Vibrational levels v = 0 to 3 of ¹⁵N³⁷Cl⁻

The ⁴Σ⁻ state of ¹⁵N³⁷Cl⁻, not rotating and with electron spin ignored, is modelled in cm⁻¹ on the whole line by

H = −3.555 d²/dx² + V, V = 1568y² + 20y³ − 30y⁴ − 30y⁵, y = 1 − e⁻ˣ < 1.

Here x = 1.5(r − 2.761) for a bond length r in Å, and the reduced mass 10.67 u gives the kinetic coefficient K = 3.555. V was fitted to B3LYP/def2-TZVPPD energies from 2.44 to 3.42 Å (rms error 0.6 cm⁻¹ about its unrounded minimum) and made to keep a single well outside that range; the rounded numbers define H.

Enclose the eigenvalues E₀ < … < E₃. Could a single Morse curve have these 4 levels? All claims are about this model, not about experiment.

Bounds, including derived ones and any figure marked "at least", are rounded outwards (lower ones down, upper ones up). Unless stated otherwise, widths and differences come from the printed numbers.

A lower bound on E₃ from a trial function needs one on E₄ first. The Morse curve M = 1528y² lies under V, since V − M ≈ 40y² + 20y³ − 30y⁴ − 30y⁵ is never negative for y ≤ 1 (Sturm's theorem). Its levels, 147.4047(v + ½) − 3.555(v + ½)², are lower bounds by the min–max principle: E₀ ≥ 72.8, E₁ ≥ 213.1, E₂ ≥ 346.2, E₃ ≥ 472.3 and E₄ ≥ 591.3.

As trial functions take φ_v = exp(−(20.457 − v)x − 20.94e⁻ˣ) L_v^(40.914 − 2v)(41.88e⁻ˣ), with L a Laguerre polynomial. They are the eigenfunctions of a Morse curve close to 1558.8(y + 0.000812)², and their mean energies ε and variances σ² are rational. Kato's inequalities, ε − σ²/(β − ε) ≤ E_v ≤ ε + σ²/(ε − α) for E_(v−1) ≤ α < ε < β ≤ E_(v+1), pass each level's best bound so far to its neighbour. Going down, the first step is 478.364640 − 0.27224/(591.3 − 478.364640) for E₃. Going up from E₀ ≤ 73.73518, the first step is 215.861021 + 0.1119/142.125841 for E₁.

v | ε | σ² | lower | upper
0 | 73.735176 | 0.08376 | 73.73458 | 73.73518
1 | 215.861021 | 0.1119 | 215.86019 | 215.86181
2 | 350.748343 | 0.17230 | 350.74699 | 350.74963
3 | 478.364640 | 0.27224 | 478.36222 | 478.36678

Lehmann's method uses all functions at once: if (H − λ)(H − 591.3) is negative on a j-dimensional space, at least j levels lie between λ and 591.3, and as at most 4 lie below that, E_(4−j) > λ. Take exp(−(17.457 + k)x − 20.94e⁻ˣ) for k = 0, …, N − 1, which span φ₀ to φ₃ at N = 4. With Ritz values from above, the widths, in parts per million of the fundamental (142.1 cm⁻¹), are as follows. The first row is the table above, and the others are taken before rounding. Only the first row's time includes optimizing the exponents.

functions | E₀ | E₁ | E₂ | E₃ | time
one each | 4.2 | 11 | 19 | 32 | 400 ms
N = 4 | 0.21 | 1.1 | 3.5 | 14 | 8 ms
N = 8 | <0.001 | <0.001 | 0.0060 | 3.6 | 8 ms
N = 12 | <0.001 | <0.001 | <0.001 | 0.012 | 10 ms

Combining the same 4 functions divides the width by 20 for E₀, and by 2.3 for E₃. To these digits no ε falls below its level, though only that of φ₀ is an upper bound in general. The best of these enclosures for ¹⁵N³⁷Cl⁻, rounded outwards, are:

v | E_v | E_v − 2E_(v−1) + E_(v−2)
0 | [73.73483, 73.73484] | –
1 | [215.86095, 215.86096] | –
2 | [350.74824, 350.74825] | [−7.23885, −7.23881]
3 | [478.36433, 478.36434] | [−7.27122, −7.27118]

A Morse spectrum has equal second differences, so these levels are not one. Extrapolating it from the lowest three gives 3E₂ − 3E₁ + E₀ for v = 3. That lies in [478.39667, 478.39674], and is too high by at least 0.032 cm⁻¹.

Gaps and ratios use the printed bounds unless stated. Intermediate decimals and uncertified values are each rounded from full precision.